Enclosing the natural occupation numbers of HgH₂

HgH₂ is linear, in the order H–Hg–H along z. It has Hg–H = 1.66 Å. Ĥ is the Coulomb Hamiltonian of 4 electrons (18 more are frozen) in 22 orbitals: 3σg² 2σu² of Hartree–Fock (RHF) in def2-TZVP (whose core potential replaces a further 60 electrons, not counted in the labels), and the span of their 20 most occupied MP2 natural virtuals. Its rounded integrals define a finite-basis problem, not the continuum one. Energies are in mEh, with totals counted from E(RHF) = −153.650 Eh. The lowest Fock levels are 3σg −462, 2σu −396, 2πu 131, 4σg 240, 5σg 413 and 3σu 422. Percentages are uncertified weights of vectors in excitations i → a of the RHF determinant (only the largest are listed).

ψ is the lowest of 2743 ¹Ag states (in D₂h), and n₁ ≥ … ≥ n₂₂ are the eigenvalues of its spin-summed one-electron density matrix. Given sharp floors L under its energy and β under the next level, bound them from the energies E and occupations of trial states φ: Ritz vectors in the Hartree–Fock determinant's Krylov spaces. Bounds are rounded outwards. Widths are taken from the printed bounds; other table entries, intermediate steps and diagnostics use unrounded values.

As an exception, sums of occupations come from their rounded bounds. The margin (±) from Weyl's inequality is rounded up.

The second ¹Ag level (82% 3σg → 4σg), rounded down, is β = 358. A verified Cholesky factorization of Ĥ − β plus a rank-one term proves that only ψ lies below it (this step needs the whole matrix, and is not timed below). A converged Temple bound gives L ≈ −48.681. By Eckart, the angle between φ and ψ has sin²θ ≤ (E − L)/(β − L). Half of any orbital's occupation is a probability, sin²α, and no measurement separates two states by more than their angle, so α moves by at most θ. By min–max this holds for each n_k.

Krylov 4 lies 1.4148 above L, so θ ≤ arcsin √(1.4148/406.681) ≈ 0.05902. Its n₃ = 0.0208 has α = 0.1021, so ψ's lies between 2 sin²(0.1021 − θ) and 2 sin²(0.1021 + θ), in [0.003, 0.052]. Its n₂ = 1.9638 has α = 1.4359, so ψ's lies between 2 sin²(1.4359 − θ) and 2 sin²(1.4359 + θ), in [1.925, 1.989]. Weyl's inequality with the trace distance gives only n₃ = 0.0208 ± 0.118, which does not even prove it positive. The last column divides by the uncertified true n₃ = 0.0286.
φ | dimension | ms to find φ | E − L | θ ≤ | true θ (uncertified) | n₂ of φ | of ψ | n₃ of φ | of ψ | width/n₃
RHF | 1 | <0.1 | 48.7 | 0.354 | 0.20 | 2 | [1.760, 2] | 0 | [0, 0.240] | 8.4
Krylov 2 | 2 | 12 | 14.1 | 0.188 | 0.12 | 1.9833 | [1.848, 2] | 0.0055 | [0, 0.113] | 4.0
Krylov 4 | 4 | 23 | 1.41 | 0.0591 | 0.041 | 1.9638 | [1.925, 1.989] | 0.0208 | [0.003, 0.052] | 1.7
Krylov 6 | 6 | 31 | 0.259 | 0.0253 | 0.020 | 1.9595 | [1.944, 1.973] | 0.0264 | [0.016, 0.040] | 0.84
Krylov 8 | 8 | 39 | 0.0705 | 0.0132 | 0.011 | 1.9585 | [1.950, 1.966] | 0.0283 | [0.022, 0.035] | 0.45
Krylov 12 | 12 | 55 | 0.00258 | 0.00253 | 0.0017 | 1.9581 | [1.9566, 1.9596] | 0.0286 | [0.0274, 0.0299] | 0.087
Krylov 16 | 16 | 72 | 8.67×10⁻⁵ | 0.000462 | 0.00030 | 1.9581 | [1.95783, 1.95837] | 0.0286 | [0.02835, 0.02880] | 0.016

With Krylov 16's θ ≤ 0.000462, the largest occupations are:
occupation | φ's natural orbital | in φ | α | in ψ
n₁ | 100% 3σg | 1.96639 | 1.44080 | [1.96615, 1.96663]
n₂ | 100% 2σu | 1.95810 | 1.42554 | [1.95783, 1.95837]
n₃ | 90% 4σg | 0.02858 | 0.11982 | [0.02835, 0.02880]
n₄, n₅ | 94% 2πu | 0.01128 | 0.07517 | [0.01114, 0.01142]
n₆ | 61% 3σu | 0.00688 | 0.05868 | [0.00677, 0.00699]
n₇ | 59% 4σu | 0.00366 | 0.04276 | [0.00357, 0.00374]
n₈, n₉ | 90% 2πg | 0.00341 | 0.04132 | [0.00333, 0.00349]
n₁₀ | 79% 5σg | 0.00329 | 0.04056 | [0.00321, 0.00337]
n₁₁, n₁₂ | 67% 4πu | 0.00090 | 0.02125 | [0.000864, 0.000943]
n₁₃ | 88% 6σg | 0.00044 | 0.01485 | [0.000414, 0.000470]
n₁₄ | 83% 5σu | 0.00033 | 0.01289 | [0.000308, 0.000357]

The weak occupations, from n₃ on and including those not shown, add up to [0.0743, 0.0768], while 4 less the others gives [0.0750, 0.0761]. Between 0.02 and 1.98, a common rule for choosing active orbitals, lie n₁ to n₃, and provably no others. Lowering L by 0.1 would widen n₃ to [0.021, 0.037], by 1 to [0.009, 0.057] and by 10 to [0, 0.148].